112 electrons with spin and two valleys in a two-dimensional parabolic dot

N = 112 electrons with spin and two valleys have H = Σ½(pᵢ² + rᵢ²) + ΣV(rᵢⱼ) on ℝ², in oscillator units, with V = 0.5/r for each of 6216 pair distances r. E is the ground-state energy.

Bounds are rounded outwards (lower ones down, upper ones up). Gaps come from the printed numbers.

Filling shells gives 4 × 1 + 8 × 2 + 12 × 3 + 16 × 4 + 20 × 5 + 24 × 6 + 28 × 7 = 560 for V = 0, of which 559 is internal. Keeping fractions x of the internal kinetic energy and y of the trap leaves 559√(xy).

Tangent: convexity in r² gives 1/r ≥ 3/(2 × 4.3) − r²/(2 × 4.3³). Over 6216 pairs that uses 112 × 0.5/4.3³ = 0.7043405 of the trap, so E ≥ 1 + 559√0.2956595 + 4662/4.3, at least 1389.13.

Pairs: give them 0.1 of the kinetic energy and 0.72 of the trap, as 0.2p²/112 + 0.72r²/224 + 0.5/r each. Its levels are certified to be at least 0.1798 if even and 0.1799 if odd, and the Young diagram [4²⁸] allows the most even pairs, (6216 − 1344)/2 = 2436. So E ≥ 1 + 559√(0.9 × 0.28) + 2436 × 0.1798 + 3780 × 0.1799 ≥ 1399.63. Giving them everything, as Hall and Post do, yields 1319.59.

Onsager: centre a countercharge 112 on the centre of mass, ρ = 0, with surface density ∝ √(5.5² − ρ²). In the plane its potential is at least 84π(1 − ρ²/60.5)/5.5, and its self-energy is 3763.2π/5.5. Spreading each electron on a sphere of radius 5.5/√336 costs at most √336/5.5. As field energy is positive, ΣV + 0.79307 × ½Σρᵢ² ≥ 0.5 × (3224.302 − 373.272) up to rounding, so E ≥ 1 + 559√0.20693 + 1425.515, at least 1680.80.

From above, take the closed-shell determinant at internal frequency Ω. By relative quanta q, with 1/r in units of √(πΩ/2):
q | pairs | ⟨1/r⟩ | product
0 | 208929/512 | 1 | 408.064
1 | 121555/128 | 1/2 | 474.824
2 | 164745/256 | 1/2 | 321.768
3 | 135695/128 | 3/8 | 397.544
4 | 303135/512 | 3/8 | 222.023
5 | 54915/64 | 5/16 | 268.140
6 | 54831/128 | 5/16 | 133.865
7 | 35595/64 | 35/128 | 152.078
8 | 126063/512 | 35/128 | 67.325
9 | 35175/128 | 63/256 | 67.628
10 | 25641/256 | 63/256 | 24.649
11 | 10395/128 | 231/1024 | 18.320
12 | 9009/512 | 231/1024 | 3.969
The sum is 2560.197, so the energy is 1 + 279.5(Ω + 1/Ω) + 1604.366√Ω, and Ω = 0.43 gives E ≤ 1823.24.

Relative to the shift 1823.24 − 560, the gaps are 34% for the tangent, 34% for pairs and 11% for Onsager, so 1680.80 ≤ E ≤ 1823.24.

For other N:
N | free | tangent point | tangent bound | radius | Onsager | Ω | upper
56 | 200 | 3.5 | 448.21 | 4.5 | 517.50 | 0.48 | 579.14
111 | 553 | 4.3 | 1369.14 | 5.5 | 1655.71 | 0.43 | 1796.62
113 | 568 | 4.3 | 1409.72 | 5.55 | 1706.56 | 0.43 | 1850.60
224 | 1584 | 5.3 | 4323.19 | 6.85 | 5424.55 | 0.39 | 5752.61